The dipole polarizability of a harmonic well with a repulsive 1/r² core, in three dimensions

One particle moves in the 3D continuum with H = −½∇² + V and V = 21/r² + r²/2. The positive function ψ = r⁶ exp(−r²/2) solves Hψ = Eψ with E = 15/2, and so is the ground state. For W = r cos θ, bound α = 2⟨Wψ|(H − E)⁻¹|Wψ⟩/⟨ψ|ψ⟩ from both sides, using only averages in ψ. Bounds are rounded outwards. Widths are taken from the printed bounds; other table entries, intermediate steps and diagnostics use unrounded values.

As an exception, percentages come from the printed numbers.

The density ψ² has ⟨r²⟩ = 15/2 and ⟨r⁴⟩ = 255/4. With u = rψ′/ψ, ⟨u²⟩ = 39/4, ⟨u²r²⟩ = 885/8 and ⟨u²r⁴⟩ = 22185/16, and by parts ⟨2urᵏ⟩ = −(k + 3)⟨rᵏ⟩. The angular factor Y = cos θ has mean square 1/3, and −r²∇²Y = 2Y.

For a trial response Fψ, the energy above E is ½⟨|∇F|²⟩, so Hylleraas's principle reads α ≥ ⟨4FW − |∇F|²⟩. With F = f(r)Y this is (1/3)⟨4fr − f′² − 2f²/r²⟩. The best multiple of r gives Kirkwood's α ≥ (1/3)×15²/3 = 25. Adding r³ gives the matrix [3, 75/2; 75/2, 2805/4] and source v = (15, 255/2), so f = 255r/31 − 8r³/31 and α ≥ (1/3)×(2805/31) = 935/31 ≈ 30.161.

From above, take any flow J that carries the induced charge, −∇·(ψ²J) = 2ψ²W. Then ⟨4FW − |∇F|²⟩ = ⟨|J|² − |J − ∇F|²⟩, so α ≤ ⟨|J|²⟩ (Thomson's principle), with no need for a gap. For J = aY r̂ + br∇Y, any a(r) fixes 2b = 2r² + ra′ + (2 + 2u)a, and α ≤ (1/3)⟨a² + 2b²⟩. A purely angular flow gives α ≤ (2/3)⟨r⁴⟩ = 85/2 = 42.5. For a = c, the bound is (1/6)[255 − 2×45c + Bc²], with B = 4×(39/4) − 6 = 33. At c = 15/11 it is α ≤ 355/11 ≈ 32.28. Two terms have B = [33, 585/2; 585/2, 12495/4] and the source 3v, so a = 1275/779 − 24r²/779 and α ≤ 25075/779 ≈ 32.189.

With n terms on each side (powers 1, 3, 5, 7, … in f, and one lower in a):
n | ms | α ≥ | α ≤ | width/α
1 | 0.6 | 25.0 | 32.3 | 23%
2 | 1 | 30.1 | 32.2 | 6.5%
3 | 3 | 31.51 | 32.18 | 2.1%
4 | 6 | 31.91 | 32.17 | 0.81%
6 | 12 | 32.114 | 32.165 | 0.16%
8 | 27 | 32.150 | 32.164 | 0.044%
12 | 93 | 32.1619 | 32.1639 | 0.0062%

Before rounding, the width is exactly ⟨|J − ∇F|²⟩. The flow accounts for 1.9% of it at n = 1 and 1.8% at n = 2. Kirkwood's value, 25, is 22% too low. Read backwards with the last row, Unsöld's α ≤ 2⟨W²⟩/Δ limits the gap Δ from E to this channel's spectrum to at most 0.1555.